Bounds on the spin states of a square of two-orbital ions with six electrons

The cluster has eight orbitals and six electrons, with model parameters in eV:
- ions A, B, C and D: orbitals a and b at ε = 0; U = 1.5, J = 0.3
Each atom has Σ εᵢnᵢ + U Σ nᵢ↑nᵢ↓, plus Kanamori's (U − 5J/2)nᵢnⱼ − 2J Sᵢ·Sⱼ + J(c†ᵢ↑c†ᵢ↓cⱼ↓cⱼ↑ + h.c.) for each pair of its orbitals. The hopping −t Σσ (c†ᵢσ cⱼσ + h.c.) has t = 0.6 for A(a)–B(a), B(a)–C(a), C(a)–D(a) and A(a)–D(a); t = 0.3 for A(b)–B(b), B(b)–C(b), C(b)–D(b) and A(b)–D(b).

E(S) is this finite model's lowest energy with total spin S, measured from 1.2 eV, the rounded minimum without hopping. Which spin is lowest, and how much of the Hilbert space does a proof need?

Bounds are rounded outwards (lower ones down, upper ones up). Unless stated otherwise, differences and percentages come from the printed numbers.

Write n(s) for an atom with n electrons and spin s. The atomic multiplets used below are
- A, B, C and D: 0(0) at 0; 1(1/2) at 0; 2(1) at 0.6; 2(0) at 1.2 and 1.8; 3(1/2) at 3

Sort the states of spin S into classes by the multiplet on each atom, merging classes that differ by a symmetry of the bond pattern. If a state's parts have lengths xₖ, then ⟨H⟩ ≥ Σ fₖxₖ² − 2Σ τₖₗxₖxₗ, where fₖ is class k's atomic energy and τₖₗ, for l < k, is the norm of the hopping between two classes. So this comparison matrix's lowest eigenvalue bounds E(S) from below. H also conserves the parity of the electron count in each of {A(a), B(a), C(a), D(a)} and {A(b), B(b), C(b), D(b)}, so each parity sector can have its own matrix, and E(S) is at least the least of their bounds. Numerically a lowest state lies in (even, even) for S = 0 and (odd, odd) for S = 3. There the matrix has 40 classes for S = 0 and three classes for S = 3, of which the table lists the main ones.

class | A B C D | f | τ to earlier rows, S = 0 | τ to earlier rows, S = 3 | x² at the bound, S = 0 | true weight
1 | 2(1) 1(1/2) 2(1) 1(1/2) | 0 | – | – | 0.068 | 0.174
2 | 2(1) 2(1) 1(1/2) 1(1/2) | 0 | 1.47 to 1 | 1.27 to 1 | 0.145 | 0.333
3 | 2(1) 1(1/2) 2(0) 1(1/2) | 0.6 | 1.16 to 2 | no such state | 0.082 | 0.115
4 | 2(1) 2(0) 1(1/2) 1(1/2) | 0.6 | 0.949 to 1, 0.988 to 3 | no such state | 0.095 | 0.073
5 | 2(1) 2(1) 2(1) 0(0) | 0.6 | no such state | 1.27 to 2 | – | –
6 | 2(0) 2(0) 1(1/2) 1(1/2) | 1.2 | 1.16 to 3 | no such state | 0.046 | 0.048
7 | 2(1) 1(1/2) 2(0) 1(1/2) | 1.2 | 0.822 to 2, 0.474 to 4 | no such state | 0.030 | 0.010
8 | 2(1) 2(0) 1(1/2) 1(1/2) | 1.2 | 0.849 to 1, 0.474 to 3, 0.671 to 7 | no such state | 0.048 | 0.019
9 | 2(1) 2(1) 2(0) 0(0) | 1.2 | 0.949 to 2, 0.671 to 4 | no such state | 0.025 | 0.014
10 | 2(0) 2(0) 1(1/2) 1(1/2) | 1.8 | 0.735 to 3, 0.822 to 7 | no such state | 0.041 | 0.004
11 | 3(1/2) 1(1/2) 1(1/2) 1(1/2) | 1.8 | 1.49 to 2, 1.14 to 4, 1.10 to 6, 1.01 to 8, 1.14 to 10 | no such state | 0.133 | 0.112
12 | 3(1/2) 1(1/2) 2(1) 0(0) | 2.4 | 1.20 to 1, 0.671 to 3, 0.474 to 7, 0.474 to 9, 0.794 to 11 | no such state | 0.035 | 0.023
13 | 3(1/2) 2(1) 1(1/2) 0(0) | 2.4 | 1.04 to 2, 0.474 to 4, 0.424 to 8, 0.300 to 12 | no such state | 0.026 | 0.016
14 | 3(1/2) 1(1/2) 2(0) 0(0) | 3 | 1.04 to 3, 0.822 to 9, 0.822 to 11, 0.581 to 13 | no such state | 0.032 | 0.009
the rest | … | … | … | … | 0.194 | 0.050

With their entries unrounded, the whole matrices' lowest eigenvalues are at least −4.837 and −1.678. Next, keep all states below a cut in f. Alone they give an upper bound. Keeping their coupling to the rest, whose own block is replaced by floors from its comparison matrix, gives a lower bound. For S = 0 the cuts keep 148, 704 and 1140 of 1176 states. The last row is a verified diagonalization, and the others took 11 s in all.

method | E(0) | E(1) | E(2) | E(3)
classes by charge alone | ≥ −4.021 | ≥ −3.903 | ≥ −3.117 | ≥ −1.678
classes by multiplet | ≥ −4.972 | ≥ −5.199 | ≥ −3.808 | ≥ −1.678
classes by multiplet and parity | ≥ −4.837 | ≥ −4.983 | ≥ −3.560 | ≥ −1.678
cut at 1 eV | [−4.404, −1.583] | [−4.222, −1.571] | [−2.805, −1.617] | [−1.678, −1.677]
cut at 3 eV | [−2.612, −2.353] | [−2.425, −2.277] | [−2.187, −2.186] | [−1.678, −1.677]
cut at 6 eV | [−2.490, −2.488] | [−2.395, −2.394] | [−2.187, −2.186] | [−1.678, −1.677]
all states | [−2.4900, −2.4899] | [−2.3943, −2.3942] | [−2.1861, −2.1860] | [−1.6773, −1.6772]

For S = 0 the multiplet bound in the sector shown misses the last row's upper end by 2.3471 eV, or 94% of |E(0)|, which measures the gain from hopping. Making the true state's couplings between classes all negative accounts for 1% of the unrounded slack; that part is interference around loops of classes. Finer classes needn't help: for S = 0, 1 and 2, splitting the charge classes by multiplet lowers the bound. The ground state is a singlet, and the triplet is 95.6 to 95.8 meV higher. Given its upper bound, the rows down to the cut at 3 eV already exclude the other spins shown. Comparing the bounds by multiplet and parity with each other would wrongly favour S = 1.

With every hopping scaled, the bound by multiplet and parity and a numerical eigenvector give these brackets.

factor | E(0) | E(1) | E(2) | E(3) | width/|E(0)|
0.25 | [−0.673, −0.425] | [−0.685, −0.411] | [−0.566, −0.391] | [−0.37437, −0.37436] | 58%
0.5 | [−1.879, −1.010] | [−1.949, −0.966] | [−1.463, −0.900] | [−0.79758, −0.79757] | 86%
1.5 | [−7.980, −4.126] | [−8.170, −4.018] | [−5.760, −3.592] | [−2.56903, −2.56902] | 93%
2 | [−11.176, −5.827] | [−11.398, −5.721] | [−7.989, −5.042] | [−3.46460, −3.46459] | 92%